A waveguide of width 3 with two bulges

x | 0 | 2 | 5 | 9 | 11 | 14 | 20 | 24
ceiling | 3 | 1 | 4 | 5 | 3 | 1 | 2 | 1
floor | 0 | −1 | 0 | 1 | −1 | −1 | −2 | −2

Two hard walls run straight between these heights, and level beyond them. Bound the eigenvalues λₙ of −∇² below the continuum.

Bounds are rounded outwards (lower ones down, upper ones up), and all levels with the potential V are rounded down. Gaps and percentages come from the printed numbers.

The continuum's edge is π²/9 = 1.096623. A cross-section of width w costs at least V = π²/w², so the lowest level of −f″ + Vf is a lower bound. Trial states f(x) times the local transverse ground state instead see W = V + (π²(a² + ab + b²)/3 + (a − b)²/4)/w², where a and b are the floor's and ceiling's slopes. So every level of −f″ + Wf is an upper bound (Born–Huang).

x | w | a, b | Ww²
0 to 2 | 3 to 2 | −1/2, −1 | 19π²/12 + 1/16 = 15.69
2 to 5 | 2 to 4 | 1/3, 1 | 40π²/27 + 1/9 = 14.73
5 to 9 | 4 | 1/4, 1/4 | 17π²/16 = 10.49
9 to 11 | 4 | −1, −1 | 2π² = 19.74
11 to 14 | 4 to 2 | 0, −2/3 | 31π²/27 + 1/9 = 11.44
14 to 20 | 2 to 4 | −1/6, 1/6 | 109π²/108 + 1/36 = 9.989
20 to 24 | 4 to 3 | 0, −1/4 | 49π²/48 + 1/64 = 10.09

At the energy edge − κ², the solution that decays on the left starts with f′/f = κ. By Sturm, a level lies lower exactly if f has a node or ends with f′/f < −κ. In unit steps, integrate with each step's least V at κ = 0.64, and with its largest W at κ = 0.46. The integration carries unrounded values.

to x | w there | least V | f′/f | largest W | f′/f
1 | 5/2 | 1.097 | 0.640 | 2.510 | 1.185
2 | 2 | 1.579 | 0.891 | 3.922 | 1.723
3 | 8/3 | 1.388 | 0.847 | 3.683 | 1.675
4 | 10/3 | 0.888 | 0.577 | 2.072 | 1.143
5 | 4 | 0.617 | 0.318 | 1.326 | 0.764
6 | 4 | 0.617 | 0.185 | 0.655 | 0.282
7 | 4 | 0.617 | 0.095 | 0.655 | 0.025
8 | 4 | 0.617 | 0.021 | 0.655 | −0.218
9 | 4 | 0.617 | −0.049 | 0.655 | −0.611
10 | 4 | 0.617 | −0.128 | 1.234 | −0.661
11 | 4 | 0.617 | −0.229 | 1.234 | −0.856
12 | 10/3 | 0.617 | −0.394 | 1.030 | −3.918
13 | 8/3 | 0.888 | −0.325 | 1.609 | node
14 | 2 | 1.388 | 0.337 | 2.861 | –
15 | 7/3 | 1.813 | 0.937 | 2.497 | –
16 | 8/3 | 1.388 | 0.855 | 1.835 | –
17 | 3 | 1.097 | 0.693 | 1.405 | –
18 | 10/3 | 0.888 | 0.534 | 1.110 | –
19 | 11/3 | 0.734 | 0.381 | 0.899 | –
20 | 4 | 0.617 | 0.222 | 0.743 | –
21 | 15/4 | 0.617 | 0.122 | 0.718 | –
22 | 7/2 | 0.702 | 0.122 | 0.824 | –
23 | 13/4 | 0.806 | 0.212 | 0.955 | –
24 | 3 | 0.934 | 0.368 | 1.121 | –

The first ends above −0.64 with no node, so no level is below 0.6870. The second has a node, so λ₁ ≤ 0.8851. These and finer steps give these levels, where with V only the first is a bound:

step | levels with V | with W
1 | 0.6949, 0.8040, 0.9183 | 0.8825, 0.9380
1/4 | 0.7075, 0.8421, 0.9650 | 0.8672, 0.8854
1/32 | 0.7115, 0.8546, 0.9796 | 0.8633, 0.8718

Cutting off a lead 1.5 widths down with a Robin wall of coefficient κ leaves a tail that costs at least its threshold minus κ². So λₙ is at least the smaller of that and the cut region's n-th level, which finite elements bound by Lehmann–Goerisch. The same functions, with tails that decay at the rate κ, give upper bounds. Binding is the edge minus the upper bound.

n | κ | lower | upper | binding/edge | gap/binding
1 | 0.5163 | 0.829966 | 0.829968 | 24.3% | 0.00075%
2 | 0.4783 | 0.867715 | 0.867716 | 20.9% | 0.00044%

Neumann cuts at x = 0 and 24 leave level 3 at or above 1.187, so exactly two levels lie below the edge. Of the binding energies of the first two, in steps of 1/32, V gives 144% and 106%, and W gives 87% and 98%. The stepped V also has one spurious level.